The best shape of cluster for the extended Hubbard model on the pyrochlore lattice at n = 1/4

Spin-½ electrons move on an infinite three-dimensional lattice with sites A, B, C and D in each cell. Each cell's bonds, with the far end's cell offset in brackets, are A–B, A–C, A–D, B–C, B–D, C–D, B–A(1,0,0), C–A(0,1,0), D–A(0,0,1), B–D(1,0,−1), B–C(1,−1,0), C–D(0,1,−1). Each site has six bonds.

  H = Σ_bonds [−t T_ij + V n_i n_j] + Σ_sites U d_i,

with T_ij = Σ_σ (c†_iσ c_jσ + h.c.), n_i = n_i↑ + n_i↓ and d_i = n_i↑ n_i↓. Here t = 1, V = 1 and U = 4. There are n = 1/4 electrons per site, or 1 per cell, and e is the ground-state energy per site.

Which of these clusters of five sites gives the highest lower bound on e? Sites are named by position, so B100 is site B of cell (1,0,0).
  (a) B001 C001 B010 D010 C100
  (b) A001 B001 C001 A010 D010
  (c) A001 B001 C001 D010 D100
  (d) A010 B010 C010 C100 A110
  (e) A000 B000 C000 D000 A001

Bounds are rounded outwards (lower ones down, upper ones up). Gaps come from the printed numbers.

Averaging a ground state over the lattice's symmetries keeps its energy and gives equivalent terms equal means. All sites are equivalent. So if a cluster operator h has the same total coefficient, for each type of term, as one cell of H − μ Σ n_i, then 4e − μ = ⟨h⟩, which is at least the lowest level λ of h over all sectors of particle number and Sᶻ. Each bound has its own best μ, and a cluster's means refer to a mixture of the lowest states of h with the right density. A cell has twelve bonds, so with the sites numbered as listed, equal weights are:
cluster | bonds | shape | weight of a bond | of a site
(a) | 12 24 34 35 | path | 3 | 4/5
(b) | 12 13 23 35 45 | triangle, two dangling sites | 12/5 | 4/5
(c) | 12 13 23 25 34 | triangle, two dangling sites | 12/5 | 4/5
(d) | 12 13 23 24 25 45 | two triangles | 2 | 4/5
(e) | 12 13 14 23 24 34 45 | four triangles, one dangling site | 12/7 | 4/5

Upper bounds come from trial states. Uncorrelated sites, filled at random so as to minimize just the on-site terms, have energy 0.1875. A Hartree–Fock state with no appreciable local spins and about equal densities on all sites gives e ≤ −0.9284. Separate rods holding 17/24 of the bonds, in matrix-product states of bond dimension 50, give e ≤ −0.7640. A gap is the distance from a lower bound to −0.9284, relative to the energy 0.1875 + 0.9284 = 1.1159 gained over the uncorrelated sites.

Each bound is at its best μ. N lists the particle numbers in one optimal mixture, with uncertified probabilities.
cluster | equal weights | optimized weights | gap | N | seconds
(a) | −1.5221 | −1.4319 | 45% | 1 (0.75), 2 (0.25) | <0.1
(b) | −1.5390 | −1.4186 | 44% | 1 (0.75), 2 (0.25) | 0.1
(c) | −1.5950 | −1.4143 | 44% | 1 (0.75), 2 (0.25) | <0.1
(d) | −1.4933 | −1.4085 | 43% | 1 (0.75), 2 (0.25) | <0.1
(e) | −1.5325 | −1.4054 | 43% | 1 (0.75), 2 (0.25) | <0.1

Cluster (e) is best after optimization, while with equal weights (d) is best. Here a cluster with more bonds always gives the better optimized bound. Reweighting helps (c) most, by 0.1807.

The weights of (a), at μ = −4.54, round to
  h = −4.54(T_12 + T_35)/2 − 7.46(T_24 + T_34)/2 + 2.98(d_1 + d_5)/2 + 8.03(d_2 + d_3)/2 + 4.99 d_4 + 4.6(n_1 n_2 + n_3 n_5)/2 + 7.4(n_2 n_4 + n_3 n_4)/2 + 2.83(n_1 + n_5)/2 + 9.36(n_2 + n_3)/2 + 5.97 n_4.
With 0, 1, 2, … electrons the lowest levels are about 0.00, −1.188, −1.188, 0.38, 2.61, 7.94, 15.20, 29.92, 46.08, 71.17, 100.32. The proved minimum gives e ≥ [−1.1876 − 4.54]/4 = −1.4319.

The weights of (d), at μ = −4.13, round to
  h = −15.25(T_12 + T_23 + T_24 + T_25)/4 + 3.25(T_13 + T_45)/2 + 7.64(d_1 + d_3 + d_4 + d_5)/4 + 8.36 d_2 + 8.76(n_1 n_2 + n_2 n_3 + n_2 n_4 + n_2 n_5)/4 + 3.24(n_1 n_3 + n_4 n_5)/2 + 3.49(n_1 + n_3 + n_4 + n_5)/4 + 13.03 n_2.
The levels are about 0.00, −1.503, −1.506, −0.86, 0.50, 3.33, 7.35, 14.61, 22.61, 56.12, 97.04. The proved minimum gives e ≥ [−1.5062 − 4.13]/4 ≥ −1.4091. A separate certificate, not shown, has less rounded coefficients, and its own minimum over all particle numbers gives −1.4085.

For (e), at μ = −4.09, h is the sum over rows of the coefficient times the average of the operators.
operators | equal share | mean at equal shares (uncertified) | optimized coefficient, rounded
T_ij, total −12:
  T_12, T_13, T_23 | 3/7 | 0.57 | 0
  T_14, T_24, T_34 | 3/7 | 0.62 | 0
  T_45 | 1/7 | 0.25 | −12
d_i, total 16:
  d_1, d_2, d_3 | 3/5 | 0.01 | 4.6
  d_4 | 1/5 | 0.02 | 6.67
  d_5 | 1/5 | 0.0002 | 4.73
n_i n_j, total 12:
  n_1 n_2, n_1 n_3, n_2 n_3 | 3/7 | 0.03 | 4.6
  n_1 n_4, n_2 n_4, n_3 n_4 | 3/7 | 0.03 | 9.45
  n_4 n_5 | 1/7 | 0.01 | −2.05
n_i, total 16.36:
  n_1, n_2, n_3 | 3/5 | 0.29 | −4.6
  n_4 | 1/5 | 0.34 | 10
  n_5 | 1/5 | 0.05 | 10.96
The levels are about 0.00, −1.533, −1.533, −0.20, 2.48, 6.51, 11.81, 18.29, 26.07, 59.61, 96.72. The proved minimum gives e ≥ [−1.5334 − 4.09]/4 ≥ −1.4059. A separate certificate with less rounded coefficients gives −1.4054. Equal weights let ⟨T_14⟩ exceed ⟨T_45⟩ by 0.37, and the optimum brings both to about 0.50.

The gap 0.4770 of (e) splits among the terms of H by the difference of their uncertified means:
term | coefficient per site | mean in the bound | in the best trial state | part of the gap
T_ij | −3 | 0.49833 | 0.37522 | 0.3693
d_i | 4 | 0.00730 | 0.01562 | 0.0333
n_i n_j | 3 | 0.02015 | 0.04490 | 0.0743
These approximate parts add up to 0.4769.

Two shapes can share H, each adding its own λ. Pairing (e) with (a), (b), (c) or (d) gains nothing at this precision.

Result: −1.4054 ≤ e ≤ −0.9284, a gap of 43%. The lower bound comes from the separate certificate for cluster (e).

With U and V tripled, the optimized bounds become (a) −1.3915, (b) −1.3406, (c) −1.3133, (d) −1.2751 and (e) −1.2430, so the lead is unchanged.